Three proposed lower bounds for masses 5, 1 and ∞ and charges −1, −1 and 3

In the 3D continuum (ħ = 1), three particles with masses 5, 1 and ∞ and charges −1, −1 and 3 have
H = p₁²/10 + p₂²/2 + 1/r₁₂ − 3/r₁₃ − 3/r₂₃.
E is the bottom of the spectrum, with particle 3 fixed.
Test these claims.
(a) The exact ground state has ⟨1/r₁₂⟩ ≥ 1/(⟨r₁₃⟩ + ⟨r₂₃⟩), and 1s orbitals have ⟨r⟩ = 0.1 and 1/2, so E ≥ −27 + 1/(0.1 + 1/2).
(b) The state exp(−15r₁₃ − 3r₂₃) minimizes the rest of H, and any change to it costs energy, so adding its repulsion gives E ≥ −27 + 205/72.
(c) Particle 1 has at least −45/2, and screens particle 2's attraction from 3 to 2, so E ≥ −45/2 − 1·2²/2.

Final and intermediate bounds are rounded outwards (lower ones down, upper ones up) unless marked otherwise, with their coefficients rounded in the safe direction. The gap comes from the printed bounds.

1. A trial state. Any state's mean energy bounds E from above. Put r₁₂ = x + y, r₁₃ = x + z, r₂₃ = y + z, with volume r₁₂r₁₃r₂₃ dx dy dz. For the weight exp(−αx − βy − γz), let Π = αβγ. In units of 1/Π³, the overlap (the integral of 1) is 2(α + β + γ)(αβ + αγ + βγ) − 4Π, and the integral of 1/r₁₂ is 2α²β² + (α + β + γ)Π. By parts, ψ = e^(−F) has ⟨p²⟩ = ⟨∇²F⟩/2. Take ψ = exp(−7r₁₃/2 − r₂₃/2).
ψ² has (α, β, γ) = (7, 1, 8), Π = 56 and overlap 2·16·71 − 4·56 = 2048. 1/r₁₂ gives 2·7² + 896 = 994, 1/r₁₃ gives 2·56² + 896 = 7168 and 1/r₂₃ gives 2·8² + 896 = 1024.
Then p₁² gives (7/2)·7168 = 25088 and p₂² gives (1/2)·1024 = 512. The kinetic energy is 0.1·25088 + (1/2)·512 = 2764.8 and the net attraction is −994 + 3·7168 + 3·1024 = 23582.
Multiplying the exponents by λ gives ⟨H⟩ ≤ 1.35λ² − 11.5146λ. At λ ≈ 4.265, E ≤ −11.5146²/(4·1.35) ≤ −24.552.

2. A bound that holds. Without 1/r₁₂ the ground state is exp(−15r₁₃ − 3r₂₃), at −45/2 − 9/2 = −27, and the next level is 27/8 higher. The bare ground state has ⟨r₁₂⟩ = 3/30 + 3/6 − (3·15² + 7·15·3 + 3·3²)/(2·18³) ≤ 0.5129, so by Cauchy–Schwarz 1/r₁₂ is at least 1/0.5129 times its projector. That lifts this one state and leaves the next level where it is.
E ≥ −27 + min(1/0.5129, 27/8) ≥ −25.051.

3. The claims.
(a) comes to −25.333 (rounded up). That's true, as E ≥ −25.051, but the argument fails. Those radii belong to the bare orbitals, and nothing here bounds the exact state's.
(b) comes to −24.153 (rounded down), and is false: the trial state lies at least 0.399 below it. A small change costs only at second order, and lowers the repulsion at first order. First-order perturbation theory is an upper bound.
(c) comes to −24.5, and is false: the trial state lies at least 0.052 below it. By Newton's theorem 1/r₂₃ is the most that a spherical cloud can repel, so this is an upper bound.

Result: −25.051 ≤ E ≤ −24.552. The gap is 2.0% of the trial state's total binding, 24.552.